Three lower bounds compared for a sum of exponentials

(a) A particle in three dimensions has H = −∇² + V with V = −8e^(−r) − e^(−2r) (ħ²/2m = 1). E₀ is its lowest energy. Bound E₀ by a solvable potential, by a factorization and by Temple's inequality.
(b) As in (a), with V = −20e^(−r) − e^(−2r).

Bounds are rounded outwards (lower ones down, upper ones up), and energy variances are rounded up. Gaps, percentages and ratios of misses come from the rounded numbers as printed.

(a) The ground state has no node, so work among s states. On u = rψ, with u(0) = 0, H acts as −u″ + Vu. Put z = 1 − e^(−r) ∈ (0, 1), so that z′ = 1 − z and V = −9 + 10z − z².

The Hulthén potential V₀ = −3/z has levels eₙ = −(3 + (n + 1)²)²/(2n + 2)² while (n + 1)² < 3, and a continuum from −3. Since
  z(V − V₀ − 13/8) = 3 − 85z/8 + 10z² − z³ = (z − 1/2)²(1 − z) + 8(z − 75/128)² + 7/2048 ≥ 0
min–max gives E₀ ≥ −4 + 13/8 = −19/8.

For real W(r), integrating ‖u′ + Wu‖² by parts gives H = A†A + U, with A = d/dr + W and U = V + W′ − W² (it is enough to treat u that vanish near r = 0). As A†A ≥ 0, E₀ ≥ inf U, and a number lies under U if the difference can be written with no negative term. With W = a/z + bz, U = −(a² + a)/z² + a/z − 2ab + b − 9 + (10 − b)z − (b² + 1)z², and inf U is largest near a = −0.690 and b = 2.13. For W = 21z/10 − 7/(10z),
  W′ = 7/(10z²) − 7/(10z) + 21/10 − 21z/10 and W² = 49/(100z²) − 147/50 + 441z²/100
  U = 21/(100z²) − 7/(10z) − 99/25 + 79z/10 − 541z²/100
  z²(U + 13/6) = 21/100 − 7z/10 − 269z²/150 + 79z³/10 − 541z⁴/100 = (z − 1/3)²[(1 − z)(67/60 + 541z/100) + 4/75] + (1/2)(z − 2/5)² + 2z/675 ≥ 0
so E₀ ≥ −13/6 > −2.167.

Let E₁ be the bottom of the rest of the spectrum in this sector. The Hulthén potential V₀ = −5/z has levels eₙ = −(5 + (n + 1)²)²/(2n + 2)² while (n + 1)² < 5, and a continuum from −5. Since
  z(V − V₀ − 23/5) = 5 − 68z/5 + 10z² − z³ = (z − 4/5)²(6/5 − z) + (36/5)(z − 23/30)² ≥ 0
min–max gives E₁ ≥ −81/16 + 23/5 = −37/80 > −1/2. If E₁ ≥ ρ, then (H − E₀)(H − ρ) ≥ 0, so a state of mean energy η < ρ and variance σ² gives Temple's bounds η − σ²/(ρ − η) ≤ E₀ ≤ η.

For u = (1 + 5z/3)φ with φ = z e^(−r), (H + 2)u = (−1/(3z) + 17/3 − 50z/3 + 47z²/3 − 5z³/3)φ. Averaging over the normalized φ², ⟨zⁿ⁺¹⟩/⟨zⁿ⟩ = (n + 3)/(n + 5), so ⟨1/z²⟩ = 6, ⟨1/z⟩ = 2, ⟨z⟩ = 3/5, ⟨z²⟩ = 2/5, ⟨z³⟩ = 2/7, ⟨z⁴⟩ = 3/14, ⟨z⁵⟩ = 1/6 and ⟨z⁶⟩ = 2/15. Then
  ‖u‖² = ⟨1 + 10z/3 + 25z²/9⟩ = 1 + 2 + 10/9 = 37/9
  (u, (H + 2)u) = ⟨−1/(3z) + 46/9 − 65z/9 − 109z²/9 + 220z³/9 − 25z⁴/9⟩ = −2/3 + 46/9 − 13/3 − 218/45 + 440/63 − 25/42 = 149/90
  ‖(H + 2)u‖² = ⟨1/(9z²) − 34/(9z) + 389/9 − 598z/3 + 4108z²/9 − 4870z³/9 + 301z⁴ − 470z⁵/9 + 25z⁶/9⟩ = 2/3 − 68/9 + 389/9 − 598/5 + 8216/45 − 9740/63 + 129/2 − 235/27 + 10/27 = 551/630
so η = −2 + (149/90)/(37/9) = −591/370 and σ² = (551/630)/(37/9) − (149/370)² < 0.0506. Thus E₀ ≥ −591/370 − 0.0506/(−1/2 + 591/370) > −1.644.

So −1.644 ≤ E₀ ≤ −1.597, a gap of 2.9% of the binding energy. Numerically (uncertified) E₀ ≈ −1.6111. On the same scale the lower bounds −2.375, −2.167 and −1.644 miss it by 47%, 35% and 2.0%, and the upper by 0.88%. Here Temple's inequality comes 0.5559/0.0329 ≈ 17 times closer than the factorization.

(b) Put z = 1 − e^(−r) ∈ (0, 1), so that z′ = 1 − z and V = −21 + 22z − z².

The Hulthén potential V₀ = −3/z has levels eₙ = −(3 + (n + 1)²)²/(2n + 2)² while (n + 1)² < 3, and a continuum from −3. Since
  z(V − V₀ + 315/64) = 3 − 1029z/64 + 22z² − z³ = (z − 3/8)²(85/4 − z) + 3/256 ≥ 0
min–max gives E₀ ≥ −4 − 315/64 = −571/64.

With W = a/z + bz + kz², U = −(a² + a)/z² + a/z − 2ab + b − 21 + (−2ak − b + 2k + 22)z − (b² + 2k + 1)z² − 2bkz³ − k²z⁴, and inf U is largest near a = −0.897, b = 5.54 and k = −2.34. For W = −9/(10z) + 167z/30 − 7z²/3,
  W′ = 9/(10z²) − 9/(10z) + 167/30 − 307z/30 + 14z²/3 and W² = 81/(100z²) − 501/50 + 21z/5 + 27889z²/900 − 1169z³/45 + 49z⁴/9
  U = 9/(100z²) − 9/(10z) − 406/75 + 227z/30 − 24589z²/900 + 1169z³/45 − 49z⁴/9
  z²(U + 85/12) = 9/100 − 9z/10 + 167z²/100 + 227z³/30 − 24589z⁴/900 + 1169z⁵/45 − 49z⁶/9 = (z − 1/5)²[(z − 3/5)²[z(259/15 − 49z/9) + 1784/449] + (151321/134700)(z − 1616/1945)²] + (331/187500 − 17z/18750) ≥ 0
so E₀ ≥ −85/12 > −7.084.

The Hulthén potential V₀ = −9/z has levels eₙ = −(9 + (n + 1)²)²/(2n + 2)² while (n + 1)² < 9, and a continuum from −9. Since
  z(V − V₀ − 20/3) = 9 − 83z/3 + 22z² − z³ = (z − 2/3)²(239/12 − z) + (3/4)(z − 4/9)² ≥ 0
min–max gives E₁ ≥ −169/16 + 20/3 = −187/48 > −4.

For u = (1 + 3z)φ with φ = z e^(−2r), (H + 7)u = (−1/z + 19 − 68z + 65z² − 3z³)φ. Averaging over the normalized φ², ⟨zⁿ⁺¹⟩/⟨zⁿ⟩ = (n + 3)/(n + 7), so ⟨1/z²⟩ = 15, ⟨1/z⟩ = 3, ⟨z⟩ = 3/7, ⟨z²⟩ = 3/14, ⟨z³⟩ = 5/42, ⟨z⁴⟩ = 1/14, ⟨z⁵⟩ = 1/22 and ⟨z⁶⟩ = 1/33. Then
  ‖u‖² = ⟨1 + 6z + 9z²⟩ = 1 + 18/7 + 27/14 = 11/2
  (u, (H + 7)u) = ⟨−1/z + 16 − 11z − 139z² + 192z³ − 9z⁴⟩ = −3 + 16 − 33/7 − 417/14 + 160/7 − 9/14 = 5/7
  ‖(H + 7)u‖² = ⟨1/z² − 38/z + 497 − 2714z + 7100z² − 8954z³ + 4633z⁴ − 390z⁵ + 9z⁶⟩ = 15 − 114 + 497 − 8142/7 + 10650/7 − 22385/21 + 4633/14 − 195/11 + 3/11 = 1759/462
so η = −7 + (5/7)/(11/2) = −529/77 and σ² = (1759/462)/(11/2) − (10/77)² < 0.676. Thus E₀ ≥ −529/77 − 0.676/(−4 + 529/77) > −7.106.

So −7.084 ≤ E₀ ≤ −6.870, a gap of 3.1% of the binding energy. Numerically (uncertified) E₀ ≈ −6.8957. On the same scale the lower bounds −8.922, −7.084 and −7.106 miss it by 29%, 2.7% and 3.0%, and the upper by 0.37%. Here the factorization comes 0.2103/0.1883 ≈ 1.1 times closer than Temple's inequality.